Ground-state phase diagram of the Ising model on the square lattice of alternating rows

The infinite square lattice of alternating rows consists of the integer points (x, y), of type A for even y and B for odd y, with metric R² = x² + y². Each site has a spin σ = ±1, and H = Σ J σᵢσⱼ, counting each pair once, with couplings labelled by symmetry class.

class | R² | example | pairs per site
1 | 1 | (0,0) to (0,1), A–B | 1
1′ | 1 | (0,0) to (1,0), A–A | 1/2
1″ | 1 | (0,1) to (1,1), B–B | 1/2
4 | 5 | (0,0) to (2,1), A–B | 2

Bound the ground-state energy per site, E₀, for all real J₁, J₁′, J₁″ and J₄.

With spatial averages C = ⟨σᵢσⱼ⟩, the energy per site is E = J₁C₁ + (1/2)J₁′C₁′ + (1/2)J₁″C₁″ + 2J₄C₄. An inequality that holds in every state of a small cluster can be averaged over all the cluster's symmetry images. That makes it a linear constraint on these moments in any configuration, periodic or not. Below, a, b, c, … are the values on a cluster's sites, in order, and brackets give the classes of their pairs.

On the square a (1,0), b (0,0), c (0,1), d (1,1) [bc, da in class 1; ab in 1′; cd in 1″], one of a = b, b = c, c ≠ d, d = a must fail. Their failure rates obey (1 − C₁′)/2 + 2(1 − C₁)/2 + (1 + C₁″)/2 ≥ 1, or L₁ = 2 − 2C₁ − C₁′ + C₁″ ≥ 0.
On the square a (1,0), b (1,1), c (0,1), d (0,0) [ab, cd in 1; da in 1′; bc in 1″], one of a = b, b = c, c = d, d ≠ a must fail. Their failure rates obey 2(1 − C₁)/2 + (1 − C₁″)/2 + (1 + C₁′)/2 ≥ 1, or L₂ = 2 − 2C₁ + C₁′ − C₁″ ≥ 0.
On a (1,0), b (0,0), c (0,1), d (2,0) [bc in 1; ab, da in 1′; cd in 4], one of a = b, b = c, c ≠ d, d = a must fail. Their failure rates obey 2(1 − C₁′)/2 + (1 − C₁)/2 + (1 + C₄)/2 ≥ 1, or L₃ = 2 − C₁ − 2C₁′ + C₄ ≥ 0.
On a (0,0), b (0,1), c (1,1), d (2,1) [ab in 1; bc, cd in 1″; da in 4], one of a = b, b = c, c = d, d ≠ a must fail. Their failure rates obey (1 − C₁)/2 + 2(1 − C₁″)/2 + (1 + C₄)/2 ≥ 1, or L₄ = 2 − C₁ − 2C₁″ + C₄ ≥ 0.
On the sites of L₄, one of a = b, b ≠ c, c ≠ d, d ≠ a must fail. Their failure rates obey (1 − C₁)/2 + 2(1 + C₁″)/2 + (1 + C₄)/2 ≥ 1, or L₅ = 2 − C₁ + 2C₁″ + C₄ ≥ 0.
On a (0,0), b (0,1), c (2,0), d (1,0) [ab in 1; cd, da in 1′; bc in 4], one of a = b, b ≠ c, c ≠ d, d ≠ a must fail. Their failure rates obey (1 − C₁)/2 + (1 + C₄)/2 + 2(1 + C₁′)/2 ≥ 1, or L₆ = 2 − C₁ + 2C₁′ + C₄ ≥ 0.
On the parallelogram a (0,0), b (−1,0), c (1,1), d (2,1) [ab in 1′; cd in 1″; bc, da in 4], one of a = b, b = c, c ≠ d, d = a must fail. Their failure rates obey (1 − C₁′)/2 + 2(1 − C₄)/2 + (1 + C₁″)/2 ≥ 1, or L₇ = 2 − C₁′ + C₁″ − 2C₄ ≥ 0.
On the sites of L₇, one of a = b, b ≠ c, c ≠ d, d ≠ a must fail. Their failure rates obey (1 − C₁′)/2 + 2(1 + C₄)/2 + (1 + C₁″)/2 ≥ 1, or L₈ = 2 − C₁′ + C₁″ + 2C₄ ≥ 0.
On the parallelogram a (0,0), b (2,1), c (1,1), d (−1,0) [da in 1′; bc in 1″; ab, cd in 4], one of a = b, b = c, c = d, d ≠ a must fail. Their failure rates obey 2(1 − C₄)/2 + (1 − C₁″)/2 + (1 + C₁′)/2 ≥ 1, or L₉ = 2 + C₁′ − C₁″ − 2C₄ ≥ 0.
On the sites of L₇, one of a ≠ b, b ≠ c, c = d, d ≠ a must fail. Their failure rates obey (1 + C₁′)/2 + 2(1 + C₄)/2 + (1 − C₁″)/2 ≥ 1, or L₁₀ = 2 + C₁′ − C₁″ + 2C₄ ≥ 0.
On a (1,0), b (2,0), c (0,1), d (0,0) [cd in 1; ab, da in 1′; bc in 4], one of a = b, b = c, c ≠ d, d = a must fail. Their failure rates obey 2(1 − C₁′)/2 + (1 − C₄)/2 + (1 + C₁)/2 ≥ 1, or L₁₁ = 2 + C₁ − 2C₁′ − C₄ ≥ 0.
On a (0,0), b (2,1), c (1,1), d (0,1) [da in 1; bc, cd in 1″; ab in 4], one of a = b, b = c, c = d, d ≠ a must fail. Their failure rates obey (1 − C₄)/2 + 2(1 − C₁″)/2 + (1 + C₁)/2 ≥ 1, or L₁₂ = 2 + C₁ − 2C₁″ − C₄ ≥ 0.
On the sites of L₁₂, one of a = b, b ≠ c, c ≠ d, d ≠ a must fail. Their failure rates obey (1 − C₄)/2 + 2(1 + C₁″)/2 + (1 + C₁)/2 ≥ 1, or L₁₃ = 2 + C₁ + 2C₁″ − C₄ ≥ 0.
On a (2,0), b (0,1), c (0,0), d (1,0) [bc in 1; cd, da in 1′; ab in 4], one of a = b, b ≠ c, c ≠ d, d ≠ a must fail. Their failure rates obey (1 − C₄)/2 + (1 + C₁)/2 + 2(1 + C₁′)/2 ≥ 1, or L₁₄ = 2 + C₁ + 2C₁′ − C₄ ≥ 0.
On the sites of L₁, one of a = b, b ≠ c, c ≠ d, d ≠ a must fail. Their failure rates obey (1 − C₁′)/2 + 2(1 + C₁)/2 + (1 + C₁″)/2 ≥ 1, or L₁₅ = 2 + 2C₁ − C₁′ + C₁″ ≥ 0.
On the sites of L₁, one of a ≠ b, b ≠ c, c = d, d ≠ a must fail. Their failure rates obey (1 + C₁′)/2 + 2(1 + C₁)/2 + (1 − C₁″)/2 ≥ 1, or L₁₆ = 2 + 2C₁ + C₁′ − C₁″ ≥ 0.

These enclose a polytope with 8 vertices. As E is linear, its least value at a vertex bounds E₀ from below.

vertex | k with Lₖ = 0 | C₁ | C₁′ | C₁″ | C₄ | E
I | 1, 2, 3, 4, 7, 9, 11, 12 | 1 | 1 | 1 | 1 | (2J₁ + J₁′ + J₁″ + 4J₄)/2
II | 3, 4, 8, 10, 11, 12, 15, 16 | −1 | 1 | 1 | −1 | (J₁′ + J₁″ − 2J₁ − 4J₄)/2
III | 1, 2, 5, 6, 7, 9, 13, 14 | 1 | −1 | −1 | 1 | (2J₁ − J₁′ − J₁″ + 4J₄)/2
IV | 1, 3, 5, 7, 8, 11, 13, 15 | 0 | 1 | −1 | 0 | (J₁′ − J₁″)/2
V | 2, 4, 6, 9, 10, 12, 14, 16 | 0 | −1 | 1 | 0 | (J₁″ − J₁′)/2
VI | 5, 6, 8, 10, 13, 14, 15, 16 | −1 | −1 | −1 | −1 | (−2J₁ − J₁′ − J₁″ − 4J₄)/2
VII | 1, 2, 3, 4, 5, 6, 8, 10 | 1 | 0 | 0 | −1 | J₁ − 2J₄
VIII | 7, 9, 11, 12, 13, 14, 15, 16 | −1 | 0 | 0 | 1 | 2J₄ − J₁

Periodic structures realize these:
I: σ = +1 everywhere.
II: σ = +1 on type A and σ = −1 on type B.
III: σ = −1 only where x ≡ 0 mod 2 (4-site cell).
IV: σ = −1 only where 2x + y ≡ 1 mod 4 (4-site cell).
V: σ = −1 only where 2x + y ≡ 0 mod 4 (4-site cell).
VI: σ = −1 only where x + y ≡ 0 mod 2 (4-site cell).
VII: σ = −1 only where x ≡ 0, 1 mod 4 (8-site cell).
VIII: σ = −1 only where x + 2y ≡ 0, 1 mod 4 (8-site cell).

As all 8 are realized, the bound is always exact. A realized vertex is a ground state wherever no adjacent vertex (in brackets) is lower, for example:
VI: J₁′ + J₁″ ≥ 0 (II), J₁ + 2J₄ ≥ 0 (III), J₁ + J₁′ + 2J₄ ≥ 0 (IV), J₁ + J₁″ + 2J₄ ≥ 0 (V), 4J₁ + J₁′ + J₁″ ≥ 0 (VII), J₁′ + J₁″ + 8J₄ ≥ 0 (VIII).
VII: J₁′ + J₁″ + 8J₄ ≥ 0 (I), J₁′ + J₁″ ≥ 4J₁ (II), 8J₄ ≥ J₁′ + J₁″ (III), J₁′ + 4J₄ ≥ 2J₁ + J₁″ (IV), J₁″ + 4J₄ ≥ 2J₁ + J₁′ (V), 4J₁ + J₁′ + J₁″ ≤ 0 (VI).
VIII: 4J₁ + J₁′ + J₁″ ≥ 0 (I), J₁′ + J₁″ ≥ 8J₄ (II), 4J₁ ≥ J₁′ + J₁″ (III), 2J₁ + J₁′ ≥ J₁″ + 4J₄ (IV), 2J₁ + J₁″ ≥ J₁′ + 4J₄ (V), J₁′ + J₁″ + 8J₄ ≤ 0 (VI).

The last table starts from the box in which each moment has its own range, and admits the Lₖ by cluster size. It counts the region's vertices and those that a structure realizes. The searches whose results were kept took 0.03 s, with candidate clusters and inequalities already listed.

inequalities | vertices | realized | relative volume
none | 16 | 4 | 3.00
up to 4 sites | 8 | 8 | 1.00